Local-energy lower bounds in the symmetric Pᵉ sector of (K⁻, K⁻, ⁴He)

Particles 1 and 2 are kaons of mass 1, and 3 is a ⁴He nucleus of mass 7.55, idealized as nonrelativistic point charges in continuous space. With ħ, e and the kaon's mass set to 1,
H = p₁²/2 + p₂²/2 + p₃²/15.1 − 2/r₁ − 2/r₂ + 1/r₁₂,
where r₁ and r₂ are measured from particle 3 and p₃ = −p₁ − p₂.
The symmetric Pᵉ sector has L = 1, even parity and symmetry in the positions of 1 and 2. It has no s orbitals, so its continuum starts at E∞ = −0.44152046…, the 2p energy of (K⁻, ⁴He), whose reduced mass is about 0.8830. Bound the bottom E₁ of its spectrum from below without knowing any higher level, with gaps relative to the binding energy B = E∞ − E₁.

Bounds and the final range are rounded outwards (lower ends down, upper ends up). Gaps come from the printed numbers.

Barta's inequality. Every function of the sector with L_z = 1 is A times a function of r₁, r₂, r₁₂, with wⱼ = xⱼ + iyⱼ and A = w₁z₂ − z₁w₂. Exchange symmetry forces a node on r₁ = r₂. Take φ = N exp(−S) with N = A(r₂² − r₁²), which needn't be normalizable. Writing ψ = φf gives ⟨H⟩ = ∫ |φ|² Σᵢ|∇ᵢf|²/(2mᵢ) + ⟨Hφ/φ⟩, so E₁ is at least the infimum of the local energy Hφ/φ = V + Σᵢ(ΔᵢS − |∇ᵢS|² + 2∇ᵢS·∇ᵢN/N)/(2mᵢ), as the kinetic energy annihilates N. The poles of the potential V cancel if S's slope in each distance is exactly that pair's reduced mass times its attraction, divided by 1 plus the order of N's zero where that pair meets, here (151/171) × 2/2 and −0.5 × 1/3. That gives S₀ ≈ 0.883041r₁ + 0.883041r₂ − (1/6)r₁₂ and, with θᵢ the angle at particle i,
Hφ/φ ≈ −0.911 + 0.147 cos θ₁ + 0.147 cos θ₂ − 0.103 cos θ₃ + (2 + 0.233918 cos θ₃)/(r₁ + r₂),
whose last term is positive and vanishes far out. The rest is least on a straight line, since a stationary triangle would need all three cosines' coefficients to share a strict sign. With particle 1, 2 or 3 in the middle it is −1.014, −1.014 or −0.514, so E₁ ≥ −1.02. Dropping the repulsion and p₃² gives −13/18, which is better. From above, 142 Hylleraas terms give E₁ ≤ −0.5119435, which sets the scale B ≈ 0.07042.

Cubic corrections. Take S = S₀ + P/(ℓ² + r₁² + r₂²) with ℓ = 10, where the cubic P leaves those slopes unchanged wherever two particles meet. Hφ/φ is concave in P, so the best P solves a convex problem. Its terms were dropped one at a time, always the one least missed on a sample of triangles. The table admits them in the reverse order, and gives the best bound so far:
term added | E₁ ≥ | gap/B
(r₁³ + r₂³) | −0.854 | 4.9
(r₁ + r₂)(r₁r₂ − r₁₂²) | −0.663 | 2.1
r₁₂² | −0.624 | 1.6
r₁₂³ | −0.5986 | 1.2
[r₁r₂(r₁ + r₂ − r₁₂) + r₁₂(r₁² + r₂²)/2] | −0.5839 | 1.0
(r₁² + r₂²) | −0.5833 | 1.0
With all the terms, ℓ = 2 gives −0.624, ℓ = 5 gives −0.6046, ℓ = 30 gives −0.6008 and ℓ = 60 gives −0.652.

Certificates. Clearing denominators turns Hφ/φ − E into a polynomial of degree 12, and its Bernstein coefficients are checked to be nonnegative on boxes of size and shape that cover all triangles, however large. With P's coefficients rounded, which can cost a little,
P = −0.52(r₁³ + r₂³) proves E₁ ≥ −0.854;
P = −0.26(r₁³ + r₂³) − 0.094(r₁ + r₂)(r₁r₂ − r₁₂²) proves E₁ ≥ −0.663;
P = 0.65r₁₂² − 0.53(r₁³ + r₂³) − 0.12r₁₂³ − 0.22(r₁ + r₂)(r₁r₂ − r₁₂²) + 0.11[r₁r₂(r₁ + r₂ − r₁₂) + r₁₂(r₁² + r₂²)/2] proves E₁ ≥ −0.5866. On a few triangles, the local energy of S₀ compares as follows with that for the last P, whose three parts use the unrounded slopes:
r₁, r₂, r₁₂ | Hφ/φ for S₀ | S's three slopes | V | terms linear in S | quadratic term | Hφ/φ
3, 6, 3 | −0.766 | 0.772, 0.546, −0.0768 | −0.667 | 0.702 | −0.585 | −0.550
3, 6, 9 | −0.317 | 0.837, 0.607, −0.0379 | −0.8889 | 0.8482 | −0.4847 | −0.5254
3, 15, 12 | −0.890 | 0.856, 0.282, 0.0331 | −0.717 | 0.722 | −0.474 | −0.469
6, 9, 12 | −0.526 | 0.708, 0.466, 0.0336 | −0.472 | 0.340 | −0.427 | −0.559
12, 15, 3 | −0.931 | 0.607, 0.442, −0.0882 | 0.033 | −0.003 | −0.377 | −0.347
18, 24, 30 | −0.657 | 0.629, 0.376, 0.105 | −0.1611 | 0.0913 | −0.3856 | −0.4554

What holds the cubic bound down at ℓ = 10. The dual optimum (uncertified) is a distribution over the triangles where Hφ/φ is least, here with r₁ ≤ r₂. Each row merges nearby triangles and shows the heaviest:
weight | r₁, r₂, r₁₂
42% | 6.3, 6.3, 11.4
27% | 1.35, 6.18, 4.83 (flat)
17% | infinitely large, as ≈ 0 : 1.00 : 1.00 (flat)
14% | infinitely large, as 0.22 : 0.89 : 1.00
< 1% | all others

Higher degrees. Take S = S₀ + P/(ℓ² + r₁² + r₂²)ⁿ, with P of degree 2n + 1 and ℓ from a coarse scan:
n | coefficients | ℓ | E₁ ≥ | gap/B | seconds
1 | 6 | 10 | −0.5833 | 1.0 | 0.5
2 | 23 | 20 | −0.51593 | 0.057 | 3
3 | 55 | 10 | −0.512716 | 0.011 | 10
4 | 106 | 10 | −0.5120195 | 0.0011 | 50
So −0.5120195 ≤ E₁ ≤ −0.5119435. The binding energy lies between 0.0704230 and 0.0704991.